Quantum Max Cut on a graph with 13 vertices and 17 edges

On 13 qubits, hᵢⱼ = (1 − SWAPᵢⱼ)/2 projects on a singlet. Bound the top eigenvalue λ of Σ hᵢⱼ over the 17 edges 1–2, 1–5, 2–3, 2–5, 3–4, 3–6, 4–5, 5–6, 6–7, 6–13, 7–8, 8–9, 9–10, 9–13, 10–11, 11–12, 12–13.

Bounds are rounded outwards (lower ones down, upper ones up). Percentages come from the printed bounds, and the share of λ that the matching achieves is rounded down.

Any state's score bounds λ from below. A maximum cut, {1,3,5,7,9,11,13} | {2,4,6,8,10,12}, misses 1–5, 9–13, and scores 15/2 as a product state. Singlets on the matching 1–5, 3–4, 6–13, 7–8, 9–10, 11–12 leave 1/4 on the other edges, and score 6 + 11/4 = 8.75.

From above, a star of d edges has Σh ≤ (d+1)/2, so the positive parts of 2⟨h⟩ − 1 form a fractional matching. Its dual, yᵢ + yⱼ ≥ 1 with y = 1/2 on every vertex, gives λ ≤ (17 + 6.5)/2 = 11.75.

Squares of Hermitian operators are nonnegative, and expand by h² = h and {hᵢⱼ, hᵢₖ} = (hᵢⱼ + hᵢₖ − hⱼₖ)/2.
  (6 − 4h₂,₃ − 3h₃,₄ − 2h₃,₆)² = 36 − 22h₂,₃ − 18h₃,₄ − 13h₃,₆ − 6h₂,₄ − 4h₂,₆ − 3h₄,₆, weight 12
  (5 − 3h₃,₄ − 4h₄,₅)² = 25 − 15h₃,₄ − 18h₄,₅ − 6h₃,₅, weight 4
  (4 − 3h₄,₅ − 2h₅,₆)² = 16 − 12h₄,₅ − 9h₅,₆ − 3h₄,₆, weight 17
  (5 − 2(h₃,₆ + h₅,₆ + h₆,₇ + h₆,₁₃))² = 25 − 10(h₃,₆ + h₅,₆ + h₆,₇ + h₆,₁₃) − 2(h₃,₅ + h₃,₇ + h₃,₁₃ + h₅,₇ + h₅,₁₃ + h₇,₁₃), weight 12
  (3 − 2(h₆,₇ + h₇,₈))² = 9 − 6(h₆,₇ + h₇,₈) − 2h₆,₈, weight 26
  (3 − 2(h₇,₈ + h₈,₉))² = 9 − 6(h₇,₈ + h₈,₉) − 2h₇,₉, weight 20
  (7 − 4(h₈,₉ + h₉,₁₀) − 3h₉,₁₃)² = 49 − 26(h₈,₉ + h₉,₁₀) − 21h₉,₁₃ − 8h₈,₁₀ − 6(h₈,₁₃ + h₁₀,₁₃), weight 6
  (3 − 2(h₉,₁₀ + h₁₀,₁₁))² = 9 − 6(h₉,₁₀ + h₁₀,₁₁) − 2h₉,₁₁, weight 20
  (3 − 2(h₁₀,₁₁ + h₁₁,₁₂))² = 9 − 6(h₁₀,₁₁ + h₁₁,₁₂) − 2h₁₀,₁₂, weight 26
  (3 − 2(h₁₁,₁₂ + h₁₂,₁₃))² = 9 − 6(h₁₁,₁₂ + h₁₂,₁₃) − 2h₁₁,₁₃, weight 20
  (2 − (h₆,₁₃ + h₉,₁₃ + h₁₂,₁₃))² = 4 − 2(h₆,₁₃ + h₉,₁₃ + h₁₂,₁₃) − 0.5(h₆,₉ + h₆,₁₂ + h₉,₁₂), weight 78
  (3 − 2(h₁,₂ + h₁,₅ + h₂,₅))² = 9 − 6(h₁,₂ + h₁,₅ + h₂,₅), weight 46
The weighted sum is ≥ 0, with constant 12×36 + 4×25 + 17×16 + 12×25 + 26×9 + 20×9 + 6×49 + 20×9 + 26×9 + 20×9 + 78×4 + 46×9 = 3132. Dropping non-edges, each coefficient of −h should reach 276:
  1–2: 46×6 = 276
  1–5: 46×6 = 276
  2–3: 12×22 = 264, short by 12
  2–5: 46×6 = 276
  3–4: 12×18 + 4×15 = 276
  3–6: 12×13 + 12×10 = 276
  4–5: 4×18 + 17×12 = 276
  5–6: 17×9 + 12×10 = 273, short by 3
  6–7: 12×10 + 26×6 = 276
  6–13: 12×10 + 78×2 = 276
  7–8: 26×6 + 20×6 = 276
  8–9: 20×6 + 6×26 = 276
  9–10: 6×26 + 20×6 = 276
  9–13: 6×21 + 78×2 = 282
  10–11: 20×6 + 26×6 = 276
  11–12: 26×6 + 20×6 = 276
  12–13: 20×6 + 78×2 = 276
Since h ≤ 1, λ ≤ (3132 + 15)/276 < 11.4022.

Diagonalization certifies 10.1988 ≤ λ ≤ 10.1989. Measured from the lower end, the stars are 15% off and these squares 12%. At level k of a hierarchy, a semidefinite program finds the best sum of squares of degree-k polynomials in Paulis or swaps:
  Pauli level 1 (78 moments): λ ≤ 14.5761, 43% off
  swap level 1 (2223 moments, 3 s): λ ≤ 10.4728, 2.7% off
  Pauli level 2 (2223 moments, 4 s): λ ≤ 10.3039, 1.0% off

Uncertified ⟨h⟩ at swap level 1 (in brackets, the top eigenstate): 0.68 (0.65) on 1–2, 0.23 (0.18) on 1–5, 0.65 (0.63) on 2–3, 0.50 (0.55) on 2–5, 0.68 (0.67) on 3–4, 0.57 (0.58) on 3–6, 0.77 (0.77) on 4–5, 0.58 (0.57) on 5–6, 0.60 (0.57) on 6–7, 0.60 (0.59) on 6–13, 0.76 (0.72) on 7–8, 0.65 (0.70) on 8–9, 0.68 (0.72) on 9–10, 0.47 (0.23) on 9–13, 0.68 (0.67) on 10–11, 0.65 (0.62) on 11–12, 0.72 (0.78) on 12–13. The relaxation puts 4.081 on the 10 pairs within {9…13}, where a total spin ≥ 1/2 allows (5 − 1)(5 + 3)/8 = 4. That constraint alone gives 10.4446, closing 10% of the gap. Summed before rounding, the relaxation puts 3.200 on 9–10, 9–13, 10–11, 11–12, 12–13, whose top eigenvalue is ≈ 3.118. That constraint alone gives 10.4440, closing 11% of the gap.

By the printed squares alone, the matching achieves 8.75/11.4022 ≥ 76.7% of λ. With an integral matching the star formula would read (17 + 6)/2 = 11.5, and the squares prove that too.